Ising three-leg ladder, with J₁, J₂, J₃, J₄, J₅, J₆ and h

Each cell of an infinite three-leg ladder has spins a, b and c, each ±1. A prime marks a spin of the previous cell. The energy is the sum over cells of w = J₁(ab + bc) + J₂(aa′ + cc′) + J₃bb′ + J₄(ab′ + bc′) + J₅(ba′ + cb′) + J₆ac − h(a + b + c). Bound the least energy per cell, E₀, over all sequences, for (J₁, J₂, J₃, J₄, J₅, J₆, h) = (−4, 5, 5, 2, −4, 4, 4), (1, 6, 5, −1, 4, 4, 10) and (−3, 7, 1, 7, 5, 5, 22).

A sequence is a walk v → v′ on 8 states, the last cell, and w(x) is the cost of appending x. For any function u, u(v′) − u(v) telescopes, so E₀ ≥ min [w + u(v′) − u(v)] over all steps. Any cycle's mean cost is an upper bound, and the best u reaches the minimum mean cycle.

For (−4, 5, 5, 2, −4, 4, 4), no step is cheaper than appending +++ to −−−, so E₀ ≥ −8 − 10 − 5 − 4 + 8 + 4 − 12 = −27. Let fₖ(v) = min [w + fₖ₋₁(v′)], with f₀ = 0, be the least cost of k steps from v.

v | w(+++) | w(++−) | w(+−+) | w(+−−) | w(−++) | w(−+−) | w(−−+) | w(−−−) | f₁ | f₂ | f₃ | f₄ | f₅
+++ | −5 | 1 | 13 | 3 | −11 | 11 | −9 | −3 | −11 | −32 | −57 | −72 | −97
++− | −19 | 7 | 7 | 17 | −25 | 17 | −15 | 11 | −25 | −40 | −65 | −80 | −103
+−+ | −11 | −21 | 27 | 1 | −9 | −3 | 13 | 3 | −21 | −46 | −61 | −86 | −101
+−− | −25 | −15 | 21 | 15 | −23 | 3 | 7 | 17 | −25 | −40 | −63 | −82 | −101
−++ | −7 | −1 | −5 | −15 | 7 | 29 | −7 | −1 | −15 | −40 | −55 | −78 | −97
−+− | −21 | 5 | −11 | −1 | −7 | 35 | −13 | 13 | −21 | −36 | −61 | −78 | −101
−−+ | −13 | −23 | 9 | −17 | 9 | 15 | 15 | 5 | −23 | −48 | −63 | −88 | −103
−−− | −27 | −17 | 3 | −3 | −5 | 21 | 9 | 19 | −27 | −42 | −59 | −84 | −99

Cutting the walk into free pieces of k steps gives E₀ ≥ min fₖ/k = −27, −24, −65/3, −22, −103/5. Karp's algorithm finds the cycle (+++ −−+ ++− −++ +−−), which gives E₀ ≤ −97/5, leaving gaps of 14%, 8.5%, 4.2%, 4.8%, 2.2%. Gaps are relative to the full range of the energy per cell, from the minimum to the maximum mean cycle, 272/5. Take u = min [fₖ + (97/5)k] over k = 0 to 5. Then no excess Δ = w + u(v′) − u(v) + 97/5 is negative:

v | u | Δ(+++) | Δ(++−) | Δ(+−+) | Δ(+−−) | Δ(−++) | Δ(−+−) | Δ(−−+) | Δ(−−−)
+++ | 0 | 72/5 | 68/5 | 24 | 84/5 | 36/5 | 132/5 | 0 | 44/5
++− | −34/5 | 36/5 | 132/5 | 124/5 | 188/5 | 0 | 196/5 | 4/5 | 148/5
+−+ | −42/5 | 84/5 | 0 | 232/5 | 116/5 | 88/5 | 104/5 | 152/5 | 116/5
+−− | −28/5 | 0 | 16/5 | 188/5 | 172/5 | 4/5 | 24 | 108/5 | 172/5
−++ | −6/5 | 68/5 | 64/5 | 36/5 | 0 | 132/5 | 228/5 | 16/5 | 12
−+− | −4 | 12/5 | 108/5 | 4 | 84/5 | 76/5 | 272/5 | 0 | 144/5
−−+ | −52/5 | 84/5 | 0 | 152/5 | 36/5 | 188/5 | 204/5 | 172/5 | 136/5
−−− | −38/5 | 0 | 16/5 | 108/5 | 92/5 | 104/5 | 44 | 128/5 | 192/5

Δ vanishes along +−− → +++ → −−+ → ++− → −++ → +−−, which repeats (+++ −−+ ++− −++ +−−), so E₀ = (2J₁ − 6J₂ − 3J₃ − 6J₄ + 2J₅ − 3J₆ − 3h)/5 = −97/5. No other cycle ties. A cheapest fault, …(+++ −−+ ++− −++ +−−) −++ +−− (+++ −−+ ++− −++ +−−)…, pays 4/5 on +−− → −++. Now vary J₅ alone. As E₀ is concave, certificates at the crossings and limits (not shown) prove the whole table.

a ground state | E₀ | range
(++− −++ +−+) | 2J₅ − 9 | J₅ ≤ −6
(++− −++ +−−) | (4J₅ − 39)/3 | −6 ≤ J₅ ≤ −36/7
(+++ −−+ ++− −++ +−−) | (2J₅ − 89)/5 | −36/7 ≤ J₅ ≤ −3
(++− −−+) | −19 | −3 ≤ J₅ ≤ −2
(+++ −−−) | −23 − 2J₅ | J₅ ≥ −2

For (1, 6, 5, −1, 4, 4, 10), no step is cheaper than appending +++ to −−−, so E₀ ≥ 2 − 12 − 5 + 2 − 8 + 4 − 30 = −47.

v | w(+++) | w(++−) | w(+−+) | w(+−−) | w(−++) | w(−+−) | w(−−+) | w(−−−) | f₁ | f₂ | f₃ | f₄
+++ | −1 | −11 | −1 | −7 | −1 | 5 | 3 | 13 | −11 | −38 | −69 | −84
++− | −11 | 3 | −15 | 3 | −11 | 19 | −11 | 23 | −15 | −48 | −67 | −90
+−+ | −17 | −11 | 3 | 13 | −21 | 1 | 3 | 29 | −21 | −52 | −67 | −100
+−− | −27 | 3 | −11 | 23 | −31 | 15 | −11 | 39 | −31 | −62 | −77 | −110
−++ | −21 | −31 | −5 | −11 | 3 | 9 | 23 | 33 | −31 | −46 | −79 | −98
−+− | −31 | −17 | −19 | −1 | −7 | 23 | 9 | 43 | −31 | −42 | −71 | −100
−−+ | −37 | −31 | −1 | 9 | −17 | 5 | 23 | 49 | −37 | −48 | −79 | −106
−−− | −47 | −17 | −15 | 19 | −27 | 19 | 9 | 59 | −47 | −58 | −85 | −116

So E₀ ≥ min fₖ/k = −47, −31, −85/3, −29. Karp's algorithm finds the cycle (+++ +−− −++ ++− −−+), which gives E₀ ≤ −117/5, leaving gaps of 29%, 9.2%, 6.0%, 6.8%. Gaps are relative to the full range, 412/5. Take u = min [fₖ + (117/5)k] over k = 0 to 4. Then no excess Δ = w + u(v′) − u(v) + 117/5 is negative:

v | u | Δ(+++) | Δ(++−) | Δ(+−+) | Δ(+−−) | Δ(−++) | Δ(−+−) | Δ(−−+) | Δ(−−−)
+++ | 0 | 112/5 | 56/5 | 16 | 0 | 68/5 | 104/5 | 64/5 | 64/5
++− | −6/5 | 68/5 | 132/5 | 16/5 | 56/5 | 24/5 | 36 | 0 | 24
+−+ | −32/5 | 64/5 | 88/5 | 132/5 | 132/5 | 0 | 116/5 | 96/5 | 176/5
+−− | −82/5 | 64/5 | 208/5 | 112/5 | 232/5 | 0 | 236/5 | 76/5 | 276/5
−++ | −44/5 | 56/5 | 0 | 104/5 | 24/5 | 132/5 | 168/5 | 208/5 | 208/5
−+− | −38/5 | 0 | 64/5 | 28/5 | 68/5 | 76/5 | 232/5 | 132/5 | 252/5
−−+ | −68/5 | 0 | 24/5 | 148/5 | 148/5 | 56/5 | 172/5 | 232/5 | 312/5
−−− | −118/5 | 0 | 144/5 | 128/5 | 248/5 | 56/5 | 292/5 | 212/5 | 412/5

Δ vanishes along −−+ → +++ → +−− → −++ → ++− → −−+, which repeats (+++ +−− −++ ++− −−+), so E₀ = (2J₁ − 6J₂ − 3J₃ + 2J₄ − 6J₅ − 3J₆ − 3h)/5 = −117/5. No other cycle ties. A cheapest fault, …(+++ +−− −++ ++− −−+) +++ +−− −++ ++− +−+ −++ ++− −−+ (+++ +−− −++ ++− −−+)…, pays 16/5 on ++− → +−+. Now vary h ≥ 0 alone.

a ground state | E₀ | range
(++− −−+) | −21 | 0 ≤ h ≤ 6
(+++ +−− −++ ++− −−+) | (−87 − 3h)/5 | 6 ≤ h ≤ 38/3
(++− +−+ −++) | (−37 − 3h)/3 | 38/3 ≤ h ≤ 62/3
(+++) | 29 − 3h | h ≥ 62/3

For (−3, 7, 1, 7, 5, 5, 22), no step is cheaper than appending +++ to −−−, so E₀ ≥ −6 − 14 − 1 − 14 − 10 + 5 − 66 = −106.

v | w(+++) | w(++−) | w(+−+) | w(+−−) | w(−++) | w(−+−) | w(−−+) | w(−−−) | f₁ | f₂ | f₃ | f₄
+++ | −28 | −12 | 2 | 6 | −16 | 20 | 2 | 26 | −28 | −80 | −108 | −160
++− | −56 | −12 | 2 | 34 | −44 | 20 | 2 | 54 | −56 | −96 | −136 | −176
+−+ | −54 | −18 | −20 | 4 | −14 | 42 | 8 | 52 | −54 | −82 | −134 | −162
+−− | −82 | −18 | −20 | 32 | −42 | 42 | 8 | 80 | −82 | −110 | −162 | −190
−++ | −52 | −36 | −2 | 2 | −12 | 24 | 26 | 50 | −52 | −92 | −132 | −172
−+− | −80 | −36 | −2 | 30 | −40 | 24 | 26 | 78 | −80 | −108 | −160 | −188
−−+ | −78 | −42 | −24 | 0 | −10 | 46 | 32 | 76 | −78 | −106 | −158 | −186
−−− | −106 | −42 | −24 | 28 | −38 | 46 | 32 | 104 | −106 | −134 | −186 | −214

So E₀ ≥ min fₖ/k = −106, −67, −62, −107/2. Karp's algorithm finds the cycle (+++ −−−), which gives E₀ ≤ −40, leaving gaps of 46%, 19%, 15%, 9.4%. Gaps are relative to the full range, 144. Take u = min [fₖ + 40k] over k = 0 to 4. Then no excess Δ = w + u(v′) − u(v) + 40 is negative:

v | u | Δ(+++) | Δ(++−) | Δ(+−+) | Δ(+−−) | Δ(−++) | Δ(−+−) | Δ(−−+) | Δ(−−−)
+++ | 0 | 12 | 12 | 28 | 4 | 12 | 20 | 4 | 0
++− | −16 | 0 | 28 | 44 | 48 | 0 | 36 | 20 | 44
+−+ | −14 | 0 | 20 | 20 | 16 | 28 | 56 | 24 | 40
+−− | −42 | 0 | 48 | 48 | 72 | 28 | 84 | 52 | 96
−++ | −12 | 0 | 0 | 36 | 12 | 28 | 36 | 40 | 36
−+− | −40 | 0 | 28 | 64 | 68 | 28 | 64 | 68 | 92
−−+ | −38 | 0 | 20 | 40 | 36 | 56 | 84 | 72 | 88
−−− | −66 | 0 | 48 | 68 | 92 | 56 | 112 | 100 | 144

Δ vanishes along −−− → +++ → −−−, which repeats (+++ −−−), so E₀ = 2J₁ − 2J₂ − J₃ − 2J₄ − 2J₅ + J₆ = −40. The only other such cycle, (++− −++), shares no state with it, so there is no residual entropy. Now vary h ≥ 0 alone.

a ground state | E₀ | range
(+++ −−−) | −40 | 0 ≤ h ≤ 22
(++− −++) | −18 − h | 22 ≤ h ≤ 28
(+++) | 38 − 3h | h ≥ 28